Temple and Lehmann bounds for the logarithmic potential for charmonium in the d wave

In the continuum in three dimensions, H = −0.625∇² + V(r), in GeV and GeV⁻¹, for two quarks of mass 1.6, with V(r) = 0.75 ln r. Bound the lowest level E with ℓ = 2, using N-term polynomials in r times r³ e^(−0.8r) or in r² times r³ e^(−0.09r²) as reduced radial functions. Errors are relative to the kinetic energy.

Bounds are rounded outwards (lower ones down, upper ones up), and Temple's parameter ρ is rounded down. Errors and the gap come from the printed numbers.

Temple's bound, E ≥ ⟨H⟩ − σ²/(ρ − ⟨H⟩) with σ² = ⟨H²⟩ − ⟨H⟩², follows from (H − E)(H − ρ) ≥ 0. It needs a ρ above ⟨H⟩ and no higher than the rest of this sector's spectrum. Interval arithmetic shows V + 3.75/r² ≥ 1.9469 + 0.050506875/sinh²(0.15r) − 1.150785 sech²(0.15r). That Pöschl–Teller potential, a constant plus 0.625[α²s(s − 1)/sinh²(αr) − α²b(b + 1) sech²(αr)] with α = 0.15, s = 2.46 and b = 8.56, adds 0.625[−α²(b − s − 2n)²] to that constant for n nodes. It therefore has its second level at 1.9469 + 0.625[−(0.15·4.1)²] ≈ 1.7105, so take ρ = 1.71. For reference, node counting gives 1.441610897 < E < 1.441610898, with a kinetic energy near 0.375. The tables give the N-term Ritz upper bound, that state's variance and Temple bound, and Lehmann's lower bound. Brackets give errors from the middle of the node count's interval.

For u = r³ e^(−0.8r), Hu/u = 3/r − 0.4 + 0.75 ln r. ⟨1/r⟩ = 4/15 ≈ 0.26666667 and ⟨ln r⟩ ≈ 1.4027807, so ⟨H⟩ ≈ 1.4520855. The square is 9/r² − 2.4/r + 0.16 + 0.5625 ln²(r) + 4.5 ln(r)/r − 0.6 ln r, so ⟨H²⟩ ≈ 0.7680000 − 0.6400000 + 0.1600000 + 1.1932531 + 1.4833368 − 0.8416684 ≈ 2.1229215 and σ² ≈ 0.014369. Temple subtracts 0.014369/0.25791 ≈ 0.05571.
With u normalized and ru added, the matrices of 1, H and H² are S ≈ [[1, 4.375], [4.375, 21.875]], H ≈ [[1.45209, 6.32162], [6.32162, 32.4089]] and G ≈ [[2.12292, 9.12703], [9.12703, 48.2439]]. From the unrounded entries, Ritz's equation is λ² − 3.239885λ + 2.595681 ≈ 0. Lehmann's bound, the best Temple bound in the span, is the root below ρ of det(G − ρH − λ(H − ρS)), here λ² − 4.527087λ + 4.444263 ≈ 0.
N | Ritz | its σ² | its Temple bound | Lehmann
1 | 1.453 (3.0%) | 0.0144 | 1.396 (12%) | 1.396 (12%)
2 | 1.4511 (2.5%) | 0.0103 | 1.411 (8.2%) | 1.4393 (0.62%)
3 | 1.44241 (0.21%) | 0.000574 | 1.4402 (0.38%) | 1.44123 (0.10%)
4 | 1.441704 (0.025%) | 0.000341 | 1.4404 (0.32%) | 1.44125 (0.096%)
6 | 1.4416176 (0.0018%) | 0.0000116 | 1.441574 (0.0098%) | 1.441592 (0.0050%)
8 | 1.44161115 (0.000067%) | 1.58×10⁻⁶ | 1.4416052 (0.0015%) | 1.4416085 (0.00064%)
At N = 8 (0.2 s), the Ritz state's innermost 1% of probability carries 82% of σ², and its outermost 1% carries 5%. The node count's ρ = 1.722 would take Lehmann's bound to 1.4416091 (0.00048%).

For u = r³ e^(−0.09r²), Hu/u = 0.7875 − 0.02025r² + 0.75 ln r. ⟨r²⟩ = 175/9 ≈ 19.44444444 and ⟨ln r⟩ ≈ 1.408977534, so ⟨H⟩ ≈ 1.4504832. The square is 0.62015625 − 0.03189375r² + 0.0004100625r⁴ + 0.5625 ln²(r) + 1.18125 ln r − 0.030375r² ln r, so ⟨H²⟩ ≈ 0.62015625 − 0.62015625 + 0.19933594 + 1.16314151 + 1.66435471 − 0.91655236 ≈ 2.1102798 and σ² ≈ 0.006378. Temple subtracts 0.006378/0.2595 ≈ 0.02458.
Adding r²u gives S ≈ [[1, 19.4444], [19.4444, 486.111]], H ≈ [[1.45048, 28.0997], [28.0997, 736.925]] and G ≈ [[2.11028, 40.7076], [40.7076, 1130.69]]. From the unrounded entries, Ritz's equation is λ² − 3.233109λ + 2.585569 ≈ 0. Lehmann's is λ² − 3.486104λ + 2.937649 ≈ 0.
N | Ritz | its σ² | its Temple bound | Lehmann
1 | 1.4505 (2.4%) | 0.00638 | 1.425 (4.4%) | 1.425 (4.4%)
2 | 1.4502 (2.3%) | 0.00636 | 1.425 (4.4%) | 1.425 (4.4%)
3 | 1.44250 (0.24%) | 0.00149 | 1.4369 (1.3%) | 1.4377 (1.0%)
4 | 1.44243 (0.22%) | 0.00136 | 1.4373 (1.1%) | 1.4379 (0.99%)
6 | 1.44177 (0.042%) | 0.000440 | 1.4401 (0.40%) | 1.4403 (0.35%)
8 | 1.441659 (0.013%) | 0.000188 | 1.44095 (0.18%) | 1.44102 (0.16%)
At N = 8 (0.8 s), the Ritz state's innermost 1% of probability carries 59% of σ², and its outermost 1% carries 5%.

With ρ = 1.71, the tables give at best 1.4416085 ≤ E ≤ 1.44161115, a gap of 0.00071%.